Bounds on the magnetization curve of the mixed-spin (1/2, 1) Heisenberg antiferromagnet on the two-sublattice square-hexagon-dodecagon lattice, J = (1/2, 2/3, 1)

Spins 1/2 (A sites) and 1 (B sites) sit on the infinite square-hexagon-dodecagon lattice (4.6.12). Its 2D cell has twelve sites (A1 to A6, B1 to B6), and B5(0,1) is B5 shifted by (0,1) cells. Each cell's 18 bonds form three symmetry classes:
class 1, J₁ = 1/2: A1–B2, A2–B1, A3–B3, A4–B4, A5–B6, A6–B5 (making dimers)
class 2, J₂ = 2/3: A1–B1, A2–B2, A3–B5, A4–B6, A5–B4, A6–B3 (making dimers)
class 3, J₃ = 1: A1–B3, A2–B5(0,1), A3–B4, A4–B2, A5–B1(1,−1), A6–B6(−1,0) (making dimers)
H = Σ J Sᵢ·Sⱼ − h Σ Sᶻᵢ counts each bond once, with ħ = 1. Bound the ground-state energy per site e at every h ≥ 0, and the field h* at which all spins become polarized.

Decimal bounds and ranges are rounded outwards (lower ends down, upper ends up). Gaps and the trial energy's size come from the rounded bounds.

Let c₁, c₂, c₃ be the mean of ⟨S·S⟩ over each class, and m that of ⟨Sᶻ⟩, which by site letter is m = (1/2)m(A) + (1/2)m(B). Then e = (1/4)c₁ + (1/3)c₂ + (1/2)c₃ − hm. A piece with total spin T has Tᶻ ≤ T, so any rising line under its levels, plotted against T, is an operator inequality in Tᶻ. Averaged over the piece's symmetry copies, it holds for these means in any state. S₁, S₂, … are a piece's spins as listed, and a sum of spins shares its letter with its quantum number.

The bond A1–B2 has levels −1, 1/2 at T = 1/2, 3/2, so c₁ ≥ max[−1, (3/2)m(A) + (3/2)m(B) − 7/4].
The bond A1–B1 likewise gives c₂ ≥ max[−1, (3/2)m(A) + (3/2)m(B) − 7/4].
The bond A1–B3 likewise gives c₃ ≥ max[−1, (3/2)m(A) + (3/2)m(B) − 7/4].
(a) On the three-arm star {A1, B1, B2, B3}, K = S₂+S₃+S₄ and T = S₁+K give S₁·K = (1/2)T(T+1) − (1/2)K(K+1) − 3/8. Its lowest level for each T is −1, −3/2, −2, 3/2 at T = 1/2, 3/2, 5/2, 7/2, and Tᶻ averages to m(A) + 3m(B). So
  c₁ + c₂ + c₃ ≥ max[−2, (7/2)m(A) + (21/2)m(B) − 43/4].
(b) On the square {A1, A2, B1, B2} (opposite corners first), K = S₁+S₂, L = S₃+S₄ and T = K+L give K·L = (1/2)T(T+1) − (1/2)L(L+1) − (1/2)K(K+1). Its lowest level for each T is −2, −3, −1, 2 at T = 0, 1, 2, 3, and Tᶻ averages to 2m(A) + 2m(B). So
  2c₁ + 2c₂ ≥ max[−3, 4m(A) + 4m(B) − 5, 6m(A) + 6m(B) − 7].
(c) On the two-arm star {A1, B1, B3}, K = S₂+S₃ and T = S₁+K give S₁·K = (1/2)T(T+1) − (1/2)K(K+1) − 3/8. Its lowest level for each T is −1, −3/2, 1 at T = 1/2, 3/2, 5/2, and Tᶻ averages to m(A) + 2m(B). So
  c₂ + c₃ ≥ max[−3/2, (5/2)m(A) + 5m(B) − 21/4].

Minimizing e under these, with c₁ ≤ 1/2, c₂ ≤ 1/2, c₃ ≤ 1/2, |m(A)| ≤ 1/2 and |m(B)| ≤ 1, gives a broken line:
h | optimal c₁, c₂, c₃ | optimal m(A), m(B) | e ≥
0 to 1/2 | −1/2, −1/2, −1 | −1/2, 1 | −19/24 − (1/4)h
1/2 to 9/4 | −1/2, −5/7, −11/14 | −3/14, 6/7 | −127/168 − (9/28)h
9/4 to 11/4 | −5/12, −3/4, −3/4 | −1/6, 5/6 | −35/48 − (1/3)h
11/4 to 13/4 | −1/4, −1/4, −1/4 | 1/10, 9/10 | −13/48 − (1/2)h
above 13/4 | 1/2, 1/2, 1/2 | 1/2, 1 | 13/24 − (3/4)h
As e is concave in h, and its slope is at least −3/4, only the corners need proof, each by a positive combination of the inequalities:
  h = 0: e = (1/6)c₃ + (1/4)(c₁ + c₂ + c₃) + (1/12)(c₂ + c₃) ≥ −1/6 − 1/2 − 1/8 = −19/24
  h = 1/2: e = (1/12)(2c₃ − 3m(A) − 3m(B)) + (1/4)(c₁ + c₂ + c₃) + (1/12)(c₂ + c₃) ≥ −7/24 − 1/2 − 1/8 = −11/12
  h = 9/4: e = (5/24)(2c₃ − 3m(A) − 3m(B)) + (1/4)(c₁ + c₂ − 2m(A) − 2m(B)) + (1/12)(c₂ + c₃) ≥ −35/48 − 5/8 − 1/8 = −71/48
  h = 11/4: e = (1/24)(2c₂ − 3m(A) − 3m(B)) + (1/4)(2c₃ − 3m(A) − 3m(B)) + (1/4)(c₁ + c₂ − 2m(A) − 2m(B)) ≥ −7/48 − 7/8 − 5/8 = −79/48
  h = 13/4: e = (1/8)(2c₁ − 3m(A) − 3m(B)) + (1/6)(2c₂ − 3m(A) − 3m(B)) + (1/4)(2c₃ − 3m(A) − 3m(B)) ≥ −7/16 − 7/12 − 7/8 = −91/48

Trial states give upper bounds. In the cone state the spins have azimuth 0° at A1, 0° at A2, 0° at A3, 0° at A4, 0° at A5, 0° at A6, 180° at B1, 180° at B2, 180° at B3, 180° at B4, 180° at B5, 180° at B6 in every cell, and one polar angle θ. So e ≤ −(13/24) sin²θ + (13/24) cos²θ − (3/4)h cos θ, which is least at cos θ = (9/26)h, up to 1.
State 1 has all spins up: c₁ = 1/2, c₂ = 1/2, c₃ = 1/2 and m = 3/4, so e ≤ 13/24 − (3/4)h.

The pieces are added one at a time below. Gaps are relative to 0.541, the size of the trial energy at h = 0. The last column is what the inequalities allow once e is at most the trial energy, before that is rounded.
h | e ≥ from bonds | with (a) | with (b) | with (c) | e ≤ | gap | m over its saturated value
0 | −1.084 | −0.834 | −0.834 | −0.792 | −0.541 (cone) | 46% | ≤ 0.54
0.5 | −1.209 | −0.959 | −0.959 | −0.917 | −0.574 (cone) | 63% | ≤ 0.64
1 | −1.334 | −1.084 | −1.084 | −1.078 | −0.671 (cone) | 75% | ≤ 0.73
1.5 | −1.459 | −1.264 | −1.245 | −1.239 | −0.833 (cone) | 75% | 0.03 to 0.81
2 | −1.584 | −1.445 | −1.405 | −1.399 | −1.060 (cone) | 63% | 0.17 to 0.90
2.5 | −1.709 | −1.625 | −1.566 | −1.563 | −1.352 (cone) | 39% | 0.29 to 0.97
3 | −1.834 | −1.806 | −1.771 | −1.771 | −1.708 (state 1) | 12% | 0.42 to 1.00

Above h = 13/4 the lower bound equals the polarized state's energy, so h* ≤ 13/4 = 3.25. The cone is lower than that state up to h = 26/9. Small tilts εu, with u = 2, 2, 2, 2, 2, 2, −1, −1, −1, −1, −1, −1 on A1, A2, A3, A4, A5, A6, B1, B2, B3, B4, B5, B6, do better. As Σ(uᵢ − uⱼ)² is 54, 54 and 54 by class, they change a cell's energy by ε²/2 times hΣSᵢuᵢ² − ΣJSᵢSⱼ(uᵢ − uⱼ)² = 18h − 117/2, which is negative for h < 13/4. So h* = 13/4 exactly.